Lower bounds from smaller clusters, for d p d̄ μ⁻

Four point charges move in continuous three-dimensional space, with H = Σ pᵢ²/2mᵢ + Σᵢ<ⱼ qᵢqⱼ/rᵢⱼ and ħ = 1. Particles 1 to 4 are d, d̄, p, μ⁻, with charges +1, −1, +1, −1 and masses 17.75, 17.75, 8.88, 1 in muon masses, so that energies are in muonic hartree. Only Coulomb forces act, and nothing decays. E is the bottom of the spectrum, at zero total momentum. Labels such as 12 name groups of particles. Bound E by splitting H.

Bounds are rounded outwards (lower ones down, upper ones up), with the hydrogen molecules' inverse masses and each ν in the sums over pairs rounded down. Gaps, and percentages of them, come from the printed numbers.

If H is split into pieces, E is at least the sum of their ground energies. An attraction −g/r with kinetic energy νk²/2, where the momentum k is conjugate to the separation, has the ground energy −g²/(2ν). An isolated pair has ν = 1/mᵢ + 1/mⱼ:
attracting pairs | g | ν | energy alone
12 | 1 | 1/17.75 + 1/17.75 | −4.438
14 | 1 | 1/17.75 + 1 | −0.4733
23 | 1 | 1/17.75 + 1/8.88 | −2.959
34 | 1 | 1/8.88 + 1 | −0.4494

Drop the repulsions (13, 24) and divide each particle's kinetic energy equally among its attractions. Rounded down, the pairs get ν₁₂ = 0.05633; ν₁₄ = 0.5281; ν₂₃ = 0.08447; ν₃₄ = 0.5563, so E ≥ −½[1/0.05633 + 1/0.5281 + 1/0.08447 + 1/0.5563] ≥ −16.642. Better, particle 1 gives all to 12; 2 gives all to 12; 3 gives all to 23; 4 gives 0.5 to 14 and 0.5 to 34. Then ν₁₂ = ν₂₃ = 0.1126; ν₁₄ = ν₃₄ = 0.5, and E ≥ −½[2 × 1/0.1126 + 2 × 1/0.5] ≥ −10.881.

At zero total momentum p₁ can be eliminated, and any combination Σcₙpₙ with cⱼ − cᵢ = 1 (and c₁ = 0) is conjugate to the separation of i and j. A semidefinite program picks
k₁₂ = p₂ + 0.693p₃ + 0.499p₄, ν₁₂ = 0.1087
k₁₄ = 0.02p₂ + 0.039p₃ + p₄, ν₁₄ = 0.538
k₂₃ = −0.148p₂ + 0.852p₃ + 0.216p₄, ν₂₃ = 0.1566
k₃₄ = −0.008p₂ − 0.06p₃ + 0.94p₄, ν₃₄ = 0.545
To three decimals, Σνk² is 0.112p₂² + 0.169p₃² + 1.054p₄² + 0.113p₂·p₃ + 0.112p₂·p₄ + 0.113p₃·p₄, and twice the kinetic energy is 0.113p₂² + 0.169p₃² + 1.056p₄² + 0.113p₂·p₃ + 0.113p₂·p₄ + 0.113p₃·p₄. Unrounded, the latter minus the former is positive semidefinite. So E ≥ −½[1/0.1087 + 1/0.538 + 1/0.1566 + 1/0.545] ≥ −9.640.

A triple can also keep part of a repulsion. Each takes a positive part of the kinetic form, which fixes its three ν (rounded here, with their shares of the isolated values; the rest of each is spent in triples that lack that pair). Its energy is at least inf (hφ)/φ for its Hamiltonian h and any φ > 0 (Barta). Here log φ is a polynomial of 255 terms in compactified distances, and Bernstein expansions verify the infimum. With optimized shares:
124: potential −0.31/r₁₂ − 0.89/r₁₄ + 0.85/r₂₄, with ν₁₂ = 0.03543 (31%), ν₁₄ = 0.29048 (27%), ν₂₄ = 0.15397 (15%). Its pair 14 alone would have −1.363, and the triple is above −1.3819.
123: potential −0.69/r₁₂ − 0.93/r₂₃ + 0.93/r₁₃, with ν₁₂ = 0.07713 (68%), ν₂₃ = 0.14011 (83%), ν₁₃ = 0.08679 (51%). Its pair 12 alone would have −3.086, and the triple is above −3.1159.
234: potential −0.07/r₂₃ − 0.49/r₃₄ + 0.15/r₂₄, with ν₂₃ = 0.02392 (14%), ν₃₄ = 0.44254 (40%), ν₂₄ = 0.30423 (29%). Its pair 34 alone would have −0.2713, and the triple is above −0.2741.
134: potential −0.11/r₁₄ − 0.51/r₃₄ + 0.07/r₁₃, with ν₁₄ = 0.4395 (42%), ν₃₄ = 0.5201 (47%), ν₁₃ = 0.0034 (2.0%). Its pair 34 alone would have −0.2500, and the triple is above −0.2734.
So E ≥ −1.3819 − 3.1159 − 0.2741 − 0.2734 ≥ −5.046.

Alternatively, keep all six forces. At each distance R of its nuclei, a hydrogen molecule's electrons lie above the clamped curve W(R), which includes 1/R and is bounded below separately. Let −ε(s) be the resulting lower bound on the nuclear motion sk²/2 + W, so that ε(0) = 1.1746. Let 2 and 4 play the molecule's electrons, with an inverse mass of at least a = 0.05633, and keep only the relative motion of 1 and 3, whose inverse masses, rounded down, add up to ν = 0.16893. Scaling gives s = ν/a ≥ 2.9, and E ≥ −ε/a = −1.0118/0.05633 ≥ −17.963. Better, give a share θ of the whole potential to this molecule, with a = 0.05633, and the rest to a second, of opposite charges, in which 1 and 3 play the electrons, with inverse mass b = 0.05633. What is left lets the nuclei vibrate with s = (0.16893 − 2b)/a ≥ 0.99 and (1.05633 − 2a)/b ≥ 16. So E ≥ −1.0118θ²/a − 1.0118(1 − θ)²/b, whose maximum, near θ = 0.500, is at least −8.982. The value ε = 1.0118 isn't set by the well, but is all that is proved about W beyond R = 170.

From above, the separately calculated fragments 12 + 34 give E ≤ −4.886, which 200 correlated Gaussians don't improve. Relative to that energy:
pieces | E ≥ | gap | seconds
pairs, equal shares | −16.642 | 241% | –
pairs, tuned shares | −10.881 | 123% | –
pairs, mixed momenta | −9.640 | 97% | 0.06
triples | −5.046 | 3.3% | 100
one hydrogen molecule | −17.963 | 268% | –
two hydrogen molecules | −8.982 | 84% | –
Thus −5.046 ≤ E ≤ −4.886, from the row for triples. Triples close 97% of the gap that pairs leave.

The rest is uncertified. The triples' own trial energies add up to −4.992, so up to about 34% of their gap comes from bounding them, and the rest from the splitting. With the repulsions dropped, the best triples would give about −9.47. The last column is the loss, relative to |E|, of the best splitting without that triple and its copies.
triple | loss without it
124 | 12%
123 | 59%
234 | 0.88%
134 | 0.82%